Heat-bath dynamics of sequences of 4 letters with forbidden neighbours

Each site of an infinite chain holds one of a, b, c, d. There may be no string bd, ca, cc, dc or dd. All allowed configurations have equal weight. At rate 1 each site is redrawn given all the others. Bound the generator's gap Δ in equilibrium.

All bounds are rounded outwards (lower ones down, upper ones up). The percentage width comes from the printed bounds, as does the percentage after “at least”, which is rounded down.

Minus the generator is H = Σhᵢ, with projectors hᵢ = 1 − (conditional average over site i). In each context, with a dot for that site, the odds of a:b:c:d are
1:1:0:1 in a·a
1:1:1:1 in a·b
1:1:0:0 in a·c b·a b·c d·a d·b d·c
1:0:1:0 in a·d b·d
1:1:1:0 in b·b
0:1:0:1 in c·a c·b
Elsewhere its value is forced.
The moves connect all fillings of 3 or more sites, so only constants are invariant.

H² is H plus anticommutators, and only nearby ones can be negative. They obey {hᵢ,hⱼ} ≥ −c(hᵢ + hⱼ), with c the largest canonical correlation below 1 between the two sites, given the rest. The leading cases, one for each nonzero value:
context | joint weights | c²
a··a | [[1,1,0,1], [1,1,0,0], [0,1,0,1], [1,1,0,0]] | 144x² − 46x + 1 = 0, x = (23 + √385)/144
a··b | [[1,1,1,1], [1,1,1,0], [0,1,0,1], [1,1,0,0]] | 2304x³ − 976x² + 92x − 1 = 0, x = 0.292
a··c | [[1,1,0,0], [1,1,0,0], [0,1,0,0], [1,1,0,0]] | 1/8
a··d | [[1,0,1,0], [1,0,1,0], [0,0,0,0], [1,0,0,0]] | 1/6
b··a | [[1,1,0,1], [1,1,0,0], [0,1,0,1], [0,0,0,0]] | (36x − 1)(4x − 1) = 0, x = 1/4
So c ≤ 0.545: H² ≥ (1 − 2c)H has coefficient −0.09 and fails.

The transfer matrix on a, b, c, d is [[1,1,1,1], [1,1,1,0], [0,1,0,1], [1,1,0,0]]. From x⁴ − 2x³ − 2x² − 2x + 1 = 0 its top eigenvalue is 2.890, with left vector (1, 1.272, 0.7862, 0.6180) and right (1, 0.7862, 0.4859, 0.6180). Unrounded, these give P(aa) = 0.1252, P(ab) = 0.0984, P(ac) = 0.0608, P(ad) = 0.0774, P(ba) = 0.1592, P(bb) = 0.1252, P(bc) = 0.0774, P(cb) = 0.0774, P(cd) = 0.0608, P(da) = 0.0774, P(db) = 0.0608.

Upper bounds. A test function Σₓe^(ikx)uₓ gives Δ ≤ f/S, its Dirichlet form over its variance, per site. Below, [w] is 1 where the string w occurs and 0 elsewhere. For u = [c] − [d] at k = π, f sums probability × rate × |change|² over one direction of each move that contributes: (c→a)d 0.0608 × 1/2 × 1; a(c→a)b 0.0341 × 1/4 × 1; a(c→b)b 0.0341 × 1/4 × 1; a(d→a)a 0.0433 × 1/3 × 1; a(d→a)b 0.0341 × 1/4 × 1; a(d→b)a 0.0433 × 1/3 × 1; a(d→b)b 0.0341 × 1/4 × 1; a(d→c)b 0.0341 × 1/4 × 4; b(c→a)b 0.0433 × 1/3 × 1; b(c→b)b 0.0433 × 1/3 × 1; c(d→b) 0.0608 × 1/2 × 1. S is the Fourier sum of the covariances at all distances, and both come from unrounded values. The best few distinct bounds from each length of string, with k the best multiple of π/2 or π/3 for each u:
u | mean | covariance at distance 0, 1, … | k | S | f | Δ ≤
[a] | 0.362 | 0.231, −0.00571, −0.000950 | 2π/3 | 0.2470 | 0.1956 | 0.792
[c] | 0.138 | 0.119, −0.0191, −0.00255 | 2π/3 | 0.1498 | 0.08483 | 0.567
[a] − [d] | 0.224 | 0.450, −0.0796, −0.0106 | 2π/3 | 0.5763 | 0.3263 | 0.567
[c] − [d] | 0 | 0.276, −0.0608, 0.00708 | π | 0.3931 | 0.1867 | 0.475
[bc] | 0.0774 | 0.0714, −0.00599, 0.00328 | π | 0.0879 | 0.0763 | 0.869
[cd] | 0.0608 | 0.0571, −0.00370, −0.00370 | 2π/3 | 0.0676 | 0.0608 | 0.900
Optimizing u on 2, 3, 4, 5 sites (7, 21, 61, 175 parameters, 0.1 s) gives Δ ≤ 0.305, 0.2930, 0.2920, 0.2919 at k = 35π/48.

Lower bounds. Let εₘ be the least nonzero level of m consecutive terms with the worst fixed boundary. Terms more than 1 apart commute, so their products are ≥ 0, and ‖h‖ ≤ 1. Squaring the block and adding its translates, as Knabe did, then gives Δ ≥ (mεₘ − 1)/(m − 1). Gosset and Mozgunov's weights j(m + 1 − j) on the terms give (35/32)(ε₅ − 1/7) at m = 5. A semidefinite program also finds a γ for which H² − γH splits into positive m-term pieces and positive distant products, so Δ ≥ γ.
m | largest matrix | εₘ ≥ | that boundary | Knabe | Gosset–Mozgunov | unknowns in the program | γ | seconds
2 | 11 | 0.4559 | a…a | none | none | 22 | 0.0479 | 0.08
3 | 32 | 0.3171 | b…a | none | 0.0237 | 263 | 0.263 | 0.2
4 | 93 | 0.2995 | b…a | 0.066 | 0.118 | 2444 | 0.2853 | 4
5 | 268 | 0.3065 | b…a | 0.133 | 0.178 | – | not run | 0.1

So 0.2853 ≤ Δ ≤ 0.2919, a width of 2.3% of the upper bound. The level ε₅ exceeds Δ by at least 5.0%.